Moment hierarchy for the spin-1/2 Heisenberg model on the frustrated bilayer dice lattice, J = (1, 0.5, 0.8, 0.3)

Spins 1/2 sit on the infinite frustrated bilayer dice lattice. Its 2D cell has six sites (A1, A2, B1 to B4), and B1(−1,0) is B1 shifted by (−1,0) cells. Each cell's 27 bonds form four symmetry classes:
class 1, J₁ = 1: A1–B1, A1–B1(−1,0), A1–B1(−1,1), A1–B2, A1–B2(−1,0), A1–B2(0,−1), A2–B3, A2–B3(−1,0), A2–B3(0,−1), A2–B4, A2–B4(−1,0), A2–B4(−1,1) (in a layer, making separate nets)
class 2, J₂ = 0.5: B1–B4, B2–B3 (rungs, making dimers)
class 3, J₃ = 0.8: A1–A2 (rungs, making dimers)
class 4, J₄ = 0.3: A1–B3, A1–B3(−1,0), A1–B3(0,−1), A1–B4, A1–B4(−1,0), A1–B4(−1,1), A2–B1, A2–B1(−1,0), A2–B1(−1,1), A2–B2, A2–B2(−1,0), A2–B2(0,−1) (diagonals between the layers, making separate nets)
H = Σ J Sᵢ·Sⱼ counts each bond once, with ħ = 1. Bound the ground-state energy per site, e.

Bounds and proved ranges are rounded outwards (lower ends down, upper ends up), and a tiny safety margin can shift even round values. Gaps and percentages come from the printed numbers.

Let c₁, c₂, c₃, c₄ be the means of ⟨S·S⟩ over each class. Then e = 2c₁ + (1/6)c₂ + (2/15)c₃ + 0.6 c₄. Squares give a first bound. Their four-spin terms cancel by S×S = iS, and an unbonded pair is given its extreme S·S.
Let S be A1's spin, and L₁ the sum over B1, B1(−1,0), B1(−1,1), B2, B2(−1,0), B2(0,−1), L₃ the spin of A2 and L₄ the sum over B3, B3(−1,0), B3(0,−1), B4, B4(−1,0), B4(−1,1). For U = −4.16 S − 0.5 L₁ − 0.17 L₃ − 0.07 L₄ + iS×(L₁ + 0.34 L₃ + 0.14 L₄) and V = 2.08 + S·(L₁ + 0.34 L₃ + 0.14 L₄),
  0 ≤ U†·U + V² = 17.3056 + 14.64 S·L₁ + 5.4264 S·L₃ + 2.2904 S·L₄ + L₁² + 0.68 L₁·L₃ + 0.28 L₁·L₄ + 0.1156 L₃² + 0.0952 L₃·L₄ + 0.0196 L₄².
On average S·L₁ = 6c₁, S·L₃ = c₃, S·L₄ = 6c₄, L₁² ≤ 12, L₁·L₃ = 6c₄, L₁·L₄ ≤ 7.5 + 6c₂, L₃² = 0.75, L₃·L₄ = 6c₁ and L₄² ≤ 12, so 88.4112 c₁ + 1.68 c₂ + 5.4264 c₃ + 17.8224 c₄ ≥ −31.7275.
Let S be B1's spin, and L₁ the sum over A1, A1(1,0), A1(1,−1), L₂ the spin of B4 and L₄ the sum over A2, A2(1,0), A2(1,−1). For U = −1.65 S − 0.27 L₁ − 0.5 L₂ − 0.16 L₄ + iS×(0.55 L₁ + L₂ + 0.33 L₄) and V = 0.83 + S·(0.55 L₁ + L₂ + 0.33 L₄),
  0 ≤ U†·U + V² = 2.730775 + 3.0195 S·L₁ + 4.61 S·L₂ + 1.9503 S·L₄ + 0.299775 L₁² + 1.095 L₁·L₂ + 0.35865 L₁·L₄ + L₂² + 0.655 L₂·L₄ + 0.107275 L₄².
On average S·L₁ = 3c₁, S·L₂ = c₂, S·L₄ = 3c₄, L₁² ≤ 3.75, L₁·L₂ = 3c₄, L₁·L₄ ≤ 1.5 + 3c₃, L₂² = 0.75, L₂·L₄ = 3c₁ and L₄² ≤ 3.75, so 11.0235 c₁ + 4.61 c₂ + 1.07595 c₃ + 9.1359 c₄ ≥ −88723/16000.
Multiplying by 0.01907 and 0.02847 and adding gives e ≥ −0.76292 + R, with the remainder R = 0.00016 c₁ + 0.00339 c₂ − 0.00079 c₃ + 0.00003 c₄ (rounded away from zero). Since c₁ ≥ −3/4, c₂ ≥ −3/4, c₃ ≤ 1/4 and c₄ ≥ −3/4, R ≥ −0.00289. So e ≥ −0.7659.

Any state bounds e from above. These repeat a unit along the given cell vectors, perhaps with commuting or disjoint gates on top, so that interval arithmetic can evaluate them on the infinite lattice.
optimized unit | repeated by | e ≤
six unentangled spins | (1,0) (0,1) | −0.575 + 10⁻⁶
six spins with 27 commuting gates exp(−iθSᶻSᶻ), one a bond, in local axes | (1,0) (0,1) | −0.6842
two 12-site clusters | (2,0) (0,2) | −0.6525
two 12-site clusters joined by five 4-site and one 3-site gate | (2,0) (0,2) | −0.6847

The matrix ⟨P†Q⟩ over any list of operators is positive semidefinite in every state. A ground state averaged over symmetries keeps its energy, so entries can be equated under translations and 24 point operations, and many vanish or coincide by spin symmetries and time reversal. Optimizing over the remaining entries, or moments, is a semidefinite program, whose dual certificate is verified in interval arithmetic. Lists are centred on A1 and B1, with 1 included, and reach is the sum of an operator's sites' distances from the centre, in bonds. For example, with A1, B1, A2 as sites 0 to 2, the matrix's real part, summed over components, includes
P \ Q | S₀ | S₁ | S₂ | iS₀×S₁ | iS₀×S₂
S₀ | 3/4 | c₁ | c₃ | −c₁ | −c₃
S₁ | c₁ | 3/4 | c₄ | c₁ | 0
S₂ | c₃ | c₄ | 3/4 | 0 | c₃
iS₀×S₁ | −c₁ | c₁ | 0 | 3/8 − (1/2)c₁ | (1/2)c₄
iS₀×S₂ | −c₃ | 0 | c₃ | (1/2)c₄ | 3/8 − (1/2)c₃

rung | operators added (how many at each centre) | moments | e ≥ | relative gap to −0.6847 | uncertified c₁, c₂, c₃, c₄ | seconds
1 | Sᵢ to reach 1 (14+8) | 12 | −1.7251 | 152% | −0.750, 0.750, 0.750, −0.750 | <0.1
2 | Sᵢ to reach 4 (86+98) | 78 | −1.7251 | 152% | −0.750, 0.750, 0.750, −0.750 | 0.1
3 | Sᵢ·Sⱼ on bonds to reach 2 (31+16) | 105 | −0.9942 | 45% | −0.465, 0.201, 0.144, −0.195 | 0.2
4 | Sᵢ×Sⱼ on bonds to reach 4 (85+88) | 432 | −0.7414 | 8.3% | −0.335, 0.219, 0.194, −0.224 | 0.9
5 | rank-2 SᵢSⱼ on bonds to reach 2 (31+16) | 432 | −0.7414 | 8.3% | −0.335, 0.219, 0.194, −0.224 | 0.9
6 | products of spins two steps apart to reach 3 (252+180) | 1370 | −0.7059 | 3.1% | −0.320, 0.220, 0.193, −0.214 | 4
7 | Sᵢ to reach 6 (182+200); Sᵢ·Sⱼ on bonds to reach 8 (331+337); Sᵢ×Sⱼ on bonds to reach 6 (199+181); rank-2 SᵢSⱼ on bonds to reach 6 (199+181) | 4419 | −0.7054 | 3.0% | −0.320, 0.220, 0.193, −0.214 | 73
Rank 2 is the symmetric traceless part of the tensor product, and pairs two steps apart get all three products. The levels of a six-arm star require 6c₁ ≥ −2, but rungs 1, 2, 3, 4 and 5 have −4.500, −4.500, −2.790, −2.010 and −2.010. Rung 6 has −1.920.

Starting from rung 6's −0.7059, each group of operators is either dropped or extended by one shell, and the extensions' gains were used to choose rung 7:
operators | e ≥ if dropped | next reach (how many) | moments | e ≥ if extended
Sᵢ | −0.7181 | 5 (146+128) | 1404 | −0.7056
Sᵢ·Sⱼ on bonds | −0.7059 | 3 (79+76) | 1644 | −0.7059
Sᵢ×Sⱼ on bonds | −0.7152 | 5 (181+172) | 2414 | −0.7057
rank-2 SᵢSⱼ on bonds | −0.7059 | 3 (79+76) | 1644 | −0.7059
products of spins two steps apart | −0.7414 | not run | – | –
Dropping products of spins two steps apart costs most, 0.0355 or 167% of that rung's gap. Adding Sᵢ·Sⱼ on bonds gained 0.7309 at first, but none of that is lost by dropping them now.

Rung 7 raises the −0.7659 worked out above to −0.7054, with a separate certificate that isn't printed. So −0.7054 ≤ e ≤ −0.6847, which is 0.1097 to 0.1304 below the unentangled state's −0.575. Diagonalizing 18 sites with periods (1,1) (1,−2) gives an uncertified −0.7185, which the lower bound rules out for the infinite lattice. Minimizing and maximizing a mean under rung 6 and e ≤ −0.6847 bounds it too.
symmetry-averaged mean | rung 7, uncertified | best trial state | proved range
c₁ | −0.320 | −0.313 | −0.326 to −0.297
c₂ | 0.220 | 0.214 | ≥ 0.034
c₃ | 0.193 | 0.181 | not run
c₄ | −0.214 | −0.198 | −0.274 to −0.105
S·S on A1–A1(1,0) (2 steps) | 0.202 | not run | 0.142 to 0.240
S·S on A1–A2(1,0) (2 steps) | 0.182 | not run | 0.078 to 0.234 (valid, but the solve stopped short)
S·S on A1–B1(0,1) (3 steps) | −0.206 | not run | −0.274 to −0.118
S·S on A1–B4(0,1) (3 steps) | −0.199 | not run | not run
S·S on A1–A1(1,1) (4 steps) | 0.181 | not run | not run

At other values of J₂, rung 6 and a state with commuting gates, its repeating unit and angles chosen afresh for each row, give these bounds, beside the rung's uncertified means:
J₂ | e ≥ | e ≤ | relative gap | c₁ | c₂ | c₃ | c₄ | S·S on A1–A1(1,0)
−0.1 | −0.7513 | −0.7302 | 2.9% | −0.32 | 0.23 | 0.21 | −0.23 | 0.21
0.1 | −0.7360 | −0.7148 | 3.0% | −0.32 | 0.23 | 0.20 | −0.22 | 0.21
0.3 | −0.7208 | −0.6994 | 3.1% | −0.32 | 0.23 | 0.20 | −0.22 | 0.20
0.7 | −0.6916 | −0.6691 | 3.4% | −0.32 | 0.21 | 0.18 | −0.21 | 0.20
0.9 | −0.6802 | −0.6541 | 4.0% | −0.31 | 0.05 | 0.14 | −0.14 | 0.20
1.3 | −0.7164 | −0.6574 | 9.0% | −0.30 | −0.42 | −0.14 | 0.13 | 0.18